The ³Q terms of g¹⁰ with Coulomb repulsion in a trap: a test of Hund's first rule by pair counting

Ten electrons occupy the 18 states of one l = 4 shell, without spin–orbit coupling. With n_λ the number of pairs of orbital angular momentum λ,
H = 100 n₀ + 37 n₁ + 25 n₂ − 2 n₃ − 5 n₄ − 21 n₅ − 14 n₆ − 21 n₇ + 26 n₈,
scaled and rounded from Coulomb repulsion between nodeless oscillator orbitals, less its monopole part. Bound E, the lowest of the 20 ³Q terms, and compare it with the term that Hund's rules pick.

Bounds are rounded outwards (lower ones down, upper ones up), and the certificate's collected terms down. Gaps and percentages come from the printed numbers.

Hund's term ⁹G occurs once and contains the determinant with m = 4, …, −4 up and m = 4 down. That has n₀ = 1/9, n₁ = 10/3, n₂ = 5/9, n₃ = 70/9, n₄ = 1, n₅ = 110/9, n₆ = 13/9, n₇ = 50/3 and n₈ = 17/9, so E(⁹G) = −450.

Minimizing ⟨H⟩ over mean n_λ ≥ 0, under conditions that every state obeys, bounds E from below. Of the 45 pairs, spin 1 makes Y = n₁ + n₃ + n₅ + n₇ = S(S + 1)/2 + 3·10·8/8 = 31 triplets. L = 12 fixes X = 2 n₁ + 6 n₂ + 12 n₃ + 20 n₄ + 30 n₅ + 42 n₆ + 56 n₇ + 72 n₈ at 156 + 10·8·20 = 1756. So E ≥ −847.0, at n₅ = 284/13, n₆ = 14 and n₇ = 119/13. The squares of the charge and spin multipoles of rank k ≤ 8 can't be negative: G_k = 10 + 2 Σ R_k n_λ ≥ 0 and G′_k = 30 + 2 (Σ_(λ odd) − 3 Σ_(λ even)) R_k n_λ ≥ 0, with the 6j symbol R_k = 9(−1)^λ{4 4 λ; 4 4 k}. The eight holes form pairs too. In a channel of w = 2λ + 1 (singlet) or 3(2λ + 1) (triplet) states, reordering the operators counts h_λ = n_λ + w(1 − 2·10/18) ≥ 0 of them, so n₀ ≥ 1/9, n₁ ≥ 1, n₂ ≥ 5/9, n₃ ≥ 7/3, n₄ ≥ 1, n₅ ≥ 11/3, n₆ ≥ 13/9, n₇ ≥ 5 and n₈ ≥ 17/9. With v particles unpaired (the seniority), the quasi-spin Casimir gives n₀ = (10 − v)(10 − v)/36. The levels divide into 1 with v = 4, 7 with v = 6 and 12 with v = 8, so n₀ ≤ 1.

Each step imposes the violated condition that raises the bound most. Only the closest runners-up are named, and bounds come from the unrounded minima.
1. G₂ = 10 + (1540 n₀ + 1309 n₁ + 883 n₂ + 334 n₃ − 230 n₄ − 665 n₅ − 791 n₆ − 392 n₇ + 784 n₈)/770 is −27.9 there. Imposing G₂ ≥ 0 gives E ≥ −516.9, at n₂ ≈ 3.83, n₃ ≈ 4.69, n₄ ≈ 10.17 and n₇ ≈ 26.31. In its place, n₈ ≥ 17/9 would give −771.5, n₁ ≥ 1 would give −789.0 and G′₆ (which was −7.0) would give −795.9.
2. G₄ = 10 + (2002 n₀ + 1001 n₁ − 299 n₂ − 949 n₃ − 467 n₄ + 581 n₅ + 721 n₆ − 784 n₇ + 196 n₈)/1001 is −20.9 there. Imposing G₄ ≥ 0 gives E ≥ −411.1, at n₂ ≈ 9.42, n₅ ≈ 10.78, n₆ = 43/15, n₇ ≈ 20.22 and n₈ ≈ 1.71. In its place, n₅ ≥ 11/3 would give −488.2, G′₃ (which was −18) would give −496.7 and G′₇ (which was −5.0) would give −500.5.
3. G₆ = 10 + (2860 n₀ − 143 n₁ − 1469 n₂ + 442 n₃ + 1030 n₄ − 1205 n₅ + 601 n₆ − 152 n₇ + 16 n₈)/1430 is −9.7 there. Imposing G₆ ≥ 0 gives E ≥ −405.8, at n₂ ≈ 4.97, n₃ ≈ 5.93, n₅ ≈ 8.80, n₆ ≈ 5.66, n₇ ≈ 16.26 and n₈ ≈ 3.36. In its place, n₀ ≥ 1/9 would give −406.2.
4. Imposing n₀ ≥ 1/9 gives E ≥ −401.2, at n₀ = 1/9, n₂ ≈ 5.12, n₃ ≈ 5.63, n₅ ≈ 8.69, n₆ ≈ 5.61, n₇ ≈ 16.67 and n₈ ≈ 3.16. In its place, n₁ ≥ 1 would give −404.7.
5. Imposing n₁ ≥ 1 gives E ≥ −400.1, at n₀ = 1/9, n₁ = 1, n₂ ≈ 5.75, n₃ ≈ 3.94, n₅ ≈ 7.18, n₆ ≈ 6.21, n₇ ≈ 18.88 and n₈ ≈ 1.93. In its place, G′₅ (which was −4.9) would give −400.6.
6. G₃ = 10 − (770 n₀ + 539 n₁ + 167 n₂ − 191 n₃ − 365 n₄ − 245 n₅ + 119 n₆ + 392 n₇ − 196 n₈)/385 is −7.8 there. Imposing G₃ ≥ 0 gives E ≥ −398.2, at n₀ = 1/9, n₁ = 1, n₂ ≈ 4.46, n₃ ≈ 2.43, n₄ ≈ 3.73, n₅ ≈ 9.73, n₆ ≈ 2.59, n₇ ≈ 17.84 and n₈ ≈ 3.11. In its place, G′₅ (which was −9.4) would give −399.0.
Now all 25 hold. For a certificate, subtract the conditions with rounded multipliers, collect terms, and give all 45 pairs the lowest coefficient:
H ≥ H − 20.84 G₂ − 5.442 G₄ − 0.362 G₆ − 44.01 h₀ − 2.66 h₁ − 0.235 G₃ + 9.343 (Y − 31) − 0.005925 (X − 1756)
≥ −540.469 + 3.172 n₀ + 3.166 n₁ + 3.165 n₂ + 3.163 n₃ + 3.161 n₄ + 3.160 n₅ + 3.160 n₆ + 3.160 n₇ + 3.165 n₈
≥ −540.469 + 45·3.160 ≥ −398.3. The unrounded certificate, which isn't printed, proves the stronger −398.2.

The best ³Q vector in 80 determinants, with n_λ ≈ 0.17, 2.16, 1.15, 5.71, 2.65, 9.29, 5.09, 13.85, 4.94, gives E ≤ −327.1. Its excess of 71.2 over −398.3 comes from the certificate's terms (multiplier times value in the unrounded state), led by 20.84·1.76 for G₂ (52%), 5.442·4.70 for G₄ (36%), 2.66·1.16 for h₁ (4%), 44.01·0.0636 for h₀ (4%) and 0.362·5.53 for G₆ (3%). The linear program (4 ms) leaves a gap of 58% of 122.9, that vector's distance to ⁹G. For O cubic in the fermion operators, O†O + OO† ≥ 0 has no three-body part. These T1 and T2 conditions (0.1 s) raise the bound to −364.4 (gap 30%).
So 85.6 ≤ E − E(⁹G) ≤ 122.9, with the lower bound from the run with T1 and T2, whose own certificate isn't printed. The ³Q terms obey Hund's first rule, as is proved from step 2 on.

Lower and upper bounds on the lowest term of each of these types, measured from ⁹G:
term | how many | linear program | + T1, T2 | at most
³L | 43 | 51.3 | 83.1 | 110.0
³M | 42 | 51.4 | 83.6 | 110.4
³N | 32 | 51.5 | 84.2 | 119.4
³O | 29 | 51.6 | 84.9 | 113.2
³Q | 20 | 51.8 | 85.6 | 122.9
³R | 17 | 52.0 | 86.4 | 111.8
³T | 10 | 52.3 | 87.4 | 111.3
³U | 8 | 52.7 | 88.4 | 110.3
³V | 4 | 53.1 | 89.7 | 125.4